A four-state model of the dipole moment μ_z of 2-furoic acid, bounded by hand

2-Furoic acid, C₅H₄O₃, has the SMILES OC(=O)c1ccco1, whose order numbers its heavy atoms. It is held planar, with these (y, z) in Å: O1 (1.00, 2.32), C2 (−0.24, 1.76), O3 (−1.26, 2.41), C4 (−0.16, 0.30), C5 (0.90, −0.58), C6 (0.33, −1.88), C7 (−1.03, −1.70), O8 (−1.34, −0.39), H on O1 (0.86, 3.28). The other hydrogens lie on the outer bisectors, with C–H = 1.09 Å. Take the Coulomb Hamiltonian Ĥ of 10 π electrons (48 more are frozen) in 8 orbitals: π₁² π₂² π₃² π₄² π₅² of Hartree–Fock (RHF) in cc-pVDZ, and the 3 virtual π combinations closest to the STO-3G space. A is the dipole moment μ_z, Σqz over all charges q, about the centre of nuclear charge (in D).

Keep only the RHF determinant Φ and the normalized parts π₅² → π₆² of ĤΦ, π₅ → π₆ of AΦ and π₅² → π₇² of ĤΦ. In that order, rounding defines a finite model. With rows separated by semicolons, the energy above Φ's, in 0.01 Eh, is
H = [0, 6, 0, 6; 6, 61, −3, 8; 0, −3, 32, 3; 6, 8, 3, 83],
and A = −2.211 + 0.1B, with
B = [0, 0, 52, 0; 0, −95, 52, 0; 52, 52, −48, 0; 0, 0, 0, 9].
Enclose ⟨B⟩ in the lowest eigenvector ψ of H, whose eigenvalue is E₀. Bounds are rounded outwards.

The bounds on s² and 2sΔ, and the second proof's energy U, are rounded up before they are used. Widths and the percentage come from the printed numbers.

Without its first row and column, H has Gershgorin discs that start at 61 − 3 − 8 = 50, 32 − 3 − 3 = 26 and 83 − 8 − 3 = 72. By interlacing, its second eigenvalue is at least β = 26. The discs of B give −152 ≤ B ≤ 56. A trial vector with mean energy U and variance σ² is within an angle of ψ whose sine s obeys s² ≤ σ²/(σ² + (β − U)²). If B has mean b and variance Δ² in it, splitting ψ along and across it gives b − 2sΔ − s²(b + 152) ≤ ⟨B⟩ ≤ b + 2sΔ + s²(56 − b).

Φ itself has U = b = 0, σ² = 6² + 6² = 72 and Δ² = 52² = 2704. So s² ≤ 72/(72 + 26²) ≈ 0.0963, 2sΔ ≤ 32.3, and ⟨B⟩ lies in [−47, 38].

First-order perturbation theory gives (1, −6/61, 0/32, −6/83), and 20 times that rounds to v = (20, −2, 0, −1). Then v·v = 405, Hv = (−18, −10, 3, 21) and Bv = (0, 190, 936, −9), so U = −361/405 ≈ −0.89136, σ² = 874/405 − U² ≈ 1.3635, b = −371/405 ≈ −0.916 and Δ² = 912277/405 − b² ≈ 2252. So s² ≤ 1.3635/(1.3635 + 26.891²) ≈ 0.00189, 2sΔ ≤ 4.13, and ⟨B⟩ lies in [−5.4, 3.4].

Correcting each entry but the first by its residual over H_ii − U gives (20, −2 + 11.8/61.9, −3/32.9, −1 − 20.1/83.9), and 5 times that rounds to v = (100, −9, 0, −6). Then v·v = 10117, Hv = (−90, 3, 9, 30) and Bv = (0, 855, 4732, −54), so U = −9207/10117 ≈ −0.9100524, σ² = 9090/10117 − U² ≈ 0.070292, b = −7371/10117 ≈ −0.729 and Δ² = 23125765/10117 − b² ≈ 2285. So s² ≤ 0.070292/(0.070292 + 26.91²) ≈ 9.71×10⁻⁵, 2sΔ ≤ 0.943, and ⟨B⟩ lies in [−1.7, 0.3].

A second proof needs no gap. If H + λB − L is positive, its mean in ψ gives λ⟨B⟩ ≥ L − E₀ ≥ L − U, with U = −0.91 from the last v. Each L is just under the lowest eigenvalue of H + λB, found numerically, at the best of 12 round λ of each sign. For λ = 0.005 and L = −0.9175 that matrix is [0.9175, 6, 0.26, 6; 6, 61.4425, −2.74, 8; 0.26, −2.74, 32.6775, 3; 6, 8, 3, 83.9625]. Eliminating from the last row up, exactly but shown rounded, leaves [0.48874, 5.42832, 0.04562; 5.42832, 60.68025, −3.02584; 0.04562, −3.02584, 32.57031], then [0.48867, 5.43255; 5.43255, 60.39915], and finally 0.48867 − 5.43255²/60.39915 ≈ 5×10⁻⁵. All pivots are positive, so ⟨B⟩ ≥ (−0.9175 + 0.91)/0.005 = −1.5.

For λ = −0.005 and L = −0.9082 that matrix is [0.9082, 6, −0.26, 6; 6, 62.3832, −3.26, 8; −0.26, −3.26, 33.1482, 3; 6, 8, 3, 83.8632]. Eliminating from the last row up, exactly but shown rounded, leaves [0.47893, 5.42764, −0.47464; 5.42764, 61.62005, −3.54618; −0.47464, −3.54618, 33.04088], then [0.47211, 5.3767; 5.3767, 61.23945], and finally 0.47211 − 5.3767²/61.23945 ≈ 5×10⁻⁵. All pivots are positive, so ⟨B⟩ ≤ (−0.9082 + 0.91)/(−0.005) = −0.36.

The second proof's interval is 1.8 times narrower than the first proof's best. Together they put ⟨B⟩ in [−1.5, −0.36], and this model's ⟨A⟩ in [−2.361, −2.247] D. Diagonalization (uncertified) gives E₀ = −0.9110, a second eigenvalue of 31.4 against β = 26, and ⟨B⟩ = −0.928, of whose size the width is 123%. With all ¹A′ states of these orbitals, ⟨A⟩ would be −1.63; the bounds cover neither the truncation nor the rounding.